A two-dimensional donor with Rashba and Dresselhaus couplings, in an in-plane Zeeman field

In effective atomic units, H = ½p² + σ_xp_y − ½σ_x − 1/r, with Pauli matrices σ. The Rashba and Dresselhaus constants are 0.5 and 0.5, with x along [110]. Enclose E, the lowest level with odd parity under x → −x combined with σ_x, in the 2D continuum.

Bounds are rounded outwards (lower ones down, upper ones up). Gaps and percentages come from the printed numbers.

Without the attraction, H₀ has the lowest band ½p² − √((p_y − 0.5)²). At its minimum the spin lies along the field, and the energy is E₀ = −1²/2 − 0.5 = −1. Below, a label (m, spin) stands for its normalized projection on the mirror sector, so that m = 0 with ↑ has the spinor (|↑⟩ − |↓⟩)/√2.

Absorbing the coupling into a matrix gauge field costs at most 1/2, so the diamagnetic inequality gives E ≥ −2 − 0.5 − 0.5 = −3. Giving 0.33p² to the attraction puts its lowest level in this sector, n = 1/2, at −2/0.66. Then the band of H₀ − 0.33p² starts at −1²/0.68 − 0.5 = −67/34. Together, E ≥ −5.0009. From above, the trial function e^(−λr) with n, m, spin = 1/2, 0, ↑ has ⟨H⟩ = 0.5λ² − 2λ + 0.5, and λ = 2 gives E ≤ −1.5.

To prove E ≥ ε, show that H − ε has no negative eigenvalue. For a share t of the kinetic energy, write H − ε = [t(p² + λ²)/2 − 1/r] + W. The bracket is diagonal in the Sturmians, which are Coulomb functions with the common exponent λ and ⟨1/r⟩ = 1. Its entries are tλn − 1, with n = radial nodes + |m| + ½, so only the first few are negative. If W ≥ 0, then W ≥ WP(PWP)⁻¹PW for any projector P (Aronszajn), and with P on a few Sturmians that leaves a finite matrix. For one function φ, with w = ⟨s, Wφ⟩ on each Sturmian s, the determinant changes sign, so that one negative eigenvalue is lifted, if ⟨φ, Wφ⟩ + Σw²/(tλn − 1) < 0. Sturmians left out of a table have w = 0.

Take t = 0.49, λ = 2.2 and ε = −2.74. Then the band of H₀ − 0.245p² starts at −1²/1.02 − 0.5 = −151/102. That is at least ε + tλ²/2 = −1.5542, so W ≥ 0. For the single Sturmian φ with n, m, spin = 1/2, 0, ↑,
  Wφ = [0.561/r + 0.32 + σ_xp_y − ½σ_x]φ.
The table has each operator's element between s and φ at λ = 1. By scaling, w is their sum with the weights 0.32/2.2 ≈ 0.14545, 1 and −0.5/2.2 ≈ −0.22727, plus 0.561 for s = φ.
s (n, m, spin) | overlap | σ_xp_y | σ_x | w | tλn − 1 | w²/(tλn − 1)
1/2, 0, ↑ | 1/2 | 0 | −1/2 | 0.74736 | −0.461 | −1.2116
3/2, 0, ↑ | −1/2 | 0 | 1/2 | −0.18636 | 0.617 | 0.056289
3/2, 1, ↑ | 0 | −√2/4 | 0 | −0.35355 | 0.617 | 0.20259
3/2, 1, ↓ | 0 | √2/4 | 0 | 0.35355 | 0.617 | 0.20259
The last column and ⟨φ, Wφ⟩ = 0.74736 add up to −0.0028 < 0. That lifts the bracket's only negative entry, so E ≥ −2.74.

A mixture φ = Σ c·s does better, at t = 0.39, λ = 2 and ε = −2.14. Then the band of H₀ − 0.195p² starts at −1²/1.22 − 0.5 = −161/122. That covers ε + tλ²/2 = −1.36. With ⟨X⟩ for ⟨s, Xφ⟩ at λ = 2,
  w = ⟨s, Wφ⟩ = 1.22·n·c + 0.14⟨1⟩ + ⟨σ_xp_y⟩ − 0.5⟨σ_x⟩.
s (n, m, spin) | c | ⟨1⟩ | ⟨σ_xp_y⟩ | ⟨σ_x⟩ | w | tλn − 1 | w²/(tλn − 1)
1/2, 0, ↑ | 15 | 3.5000 | −1.4142 | −3.5000 | 9.9758 | −0.61 | −163.14
3/2, 0, ↑ | 1 | −3.0000 | 0 | 3.0000 | −0.090000 | 0.17 | 0.0476
3/2, 1, ↑ | 2 | 1.5000 | −5.3033 | −1.5000 | −0.68330 | 0.17 | 2.7465
3/2, 1, ↓ | −2 | −1.5000 | 5.3033 | 1.5000 | 0.68330 | 0.17 | 2.7465
5/2, 0, ↑ | 0 | −0.50000 | 1.4142 | 0.50000 | 1.0942 | 0.95 | 1.26
5/2, 1, ↑ | 0 | −0.86603 | −0.61237 | 0.86603 | −1.1666 | 0.95 | 1.43
5/2, 1, ↓ | 0 | 0.86603 | 0.61237 | −0.86603 | 1.1666 | 0.95 | 1.43
5/2, 2, ↑ | 0 | 0 | −1.7321 | 0 | −1.7321 | 0.95 | 3.1581
5/2, 2, ↓ | 0 | 0 | 1.7321 | 0 | 1.7321 | 0.95 | 3.1581
Here Σ cw = 146.8 and the last column sums to −147.2. Their total is negative, so E ≥ −2.14.

Now P takes all Sturmians with n ≤ N. The upper bound is Rayleigh–Ritz's in the same shells, with its own λ, and both are checked in interval arithmetic.
N | functions | λ | t | lower | upper | gap/binding | seconds, given λ
1/2 | 1 | 2.3 | 0.46 | −2.77 | −1.50 | 1.3 | 0.009
3/2 | 4 | 2.2 | 0.35 | −2.12 | −1.953 | 0.17 | 0.009
5/2 | 9 | 2.2 | 0.32 | −2.0100 | −1.9961 | 0.014 | 0.01
9/2 | 25 | 2.2 | 0.31 | −2.000046 | −1.999979 | 6.7e-5 | 0.01
13/2 | 49 | 2.2 | 0.31 | −2.00000019 | −1.99999991 | 2.8e-7 | 0.01
λ and t are only roughly tuned in each row, so a row can do worse than an earlier bound. The binding energy obeys 0.99999991 ≤ E₀ − E ≤ 1.00000019, and relative gaps use its lower end. The earlier lower bounds fall short of the best upper one by 100% (diamagnetic inequality), 300% (shared kinetic energy), 74% (one-function projection) and 14% (mixture).

Keeping only the lowest angular momenta, at N = 9/2 and the same λ, with t searched afresh:
max abs(m) | its weight in ψ at N = 13/2 (uncertified) | lower | upper
0 | 0.84787 | −2.70 | −1.50
1 | 0.14159 | −2.11 | −1.964
2 | 0.00986 | −2.0073 | −1.9975
3 | 6.4e-4 | −2.00042 | −1.99983

The best Ritz function's moments (uncertified), with the first trial's in brackets, are ⟨1/r⟩ ≈ 4.00 (4.00), ⟨r⟩ ≈ 0.500 (0.500), ⟨σ_xp_y⟩ ≈ −1.00 (0) and ⟨σ_x⟩ ≈ −1.00 (−1.00).

Varying a factor on the coupling:
factor | E₀ | binding at least | at most
0.3 | −0.545 | 0.99999 | 1.00001
0.7 | −0.745 | 0.99999 | 1.00001
1 | −1 | 0.99999 | 1.00001
1.4 | −1.48 | 0.99999 | 1.00001

The sector's lowest level of H + gσ_x is concave in g, and its slope is the mean ⟨σ_x⟩. So the chords between lower bounds at ±g and E ≤ −1.99999991 enclose that mean.
g | lower at g | lower at −g | mean ≥ | ≤
0.1 | −2.10000013 | −1.90000028 | −1.0000022 | −0.9999963
0.01 | −2.01000018 | −1.99000019 | −1.000027 | −0.999972
0.002 | −2.00200019 | −1.99800019 | −1.00014 | −0.99986